Onsager's bound for 50 line charges in a round harmonic trap

50 classical line charges (or point vortices) move in a plane: 40 of kind A (charge q = 1) and 10 of kind B (charge q = 6). A pair at distance r has the energy −qq′ ln r, and the trap gives each particle qρ²/2, where ρ is its distance from the centre. Enclose the lowest energy E₀.

Bounds are rounded outwards (lower ones down, upper ones up). Gaps come from the printed bounds.

Onsager's idea is to smear each charge over a disc of radius a. By Newton's theorem that can only lower the repulsions, and it adds the self-energy q²(1/8 − ½ ln a). The result is a charged fluid, whose energy is convex in its density, so it can't lie below the fluid's equilibrium.

The fluid. A layer that encloses the charge y balances at ρ² = y, and adds (y/2)(1 − ln y) per unit charge, whose integral is y²(3/8 − ¼ ln y). Here y runs from 0 to 100, so ρ runs from 0 to 10 and the energy is −7762.9255.

Smearing also raises a particle's trap energy by (1/4)qa². The two costs are least at a² = q, when the disc has the fluid's density, and then total q²(3/8 − ½ ln a). The table uses the unrounded a.
kind | a | cost each | cost in all
A | 1 | 0.375 | 15.0000
B | 2.4495 | −2.625835 | −26.2584
Subtracting (−11.2584) gives E₀ ≥ −7751.668.

The best of 300 numerical descents gives −7751.668 ≤ E₀ ≤ −7751.048. Its particles lie at these ρ:
kind | fluid | crystal | 2a | median distance to the nearest particle of any kind
A | 0.00–10.00 | 40 at 0.86–9.33 | 2.00 | 1.74
B | 0.00–10.00 | 2 at 3.05–3.34, 1 at 4.25, 1 at 5.96, 6 at 7.68–7.80 | 4.90 | 3.11

Overlapping discs account for 13.8% of the gap (uncertified, from unrounded values): 40 AA pairs within 2.00, the closest at 1.56 (5.1%); 51 AB pairs within 3.45, the closest at 3.04 (7.8%) and 7 BB pairs within 4.90, the closest at 4.58 (0.9%). The rest is the smeared crystal's energy above the fluid's. Relative to Σq² = 400, the gap is 0.16%. Other shapes, each at its best size, do no better:
smearing | lower bound | gap
hollow rings | −7771.0 | 5.0%
Gaussian clouds | −7759.39 | 2.1%
discs of one radius, 2 | −7774.3 | 5.8%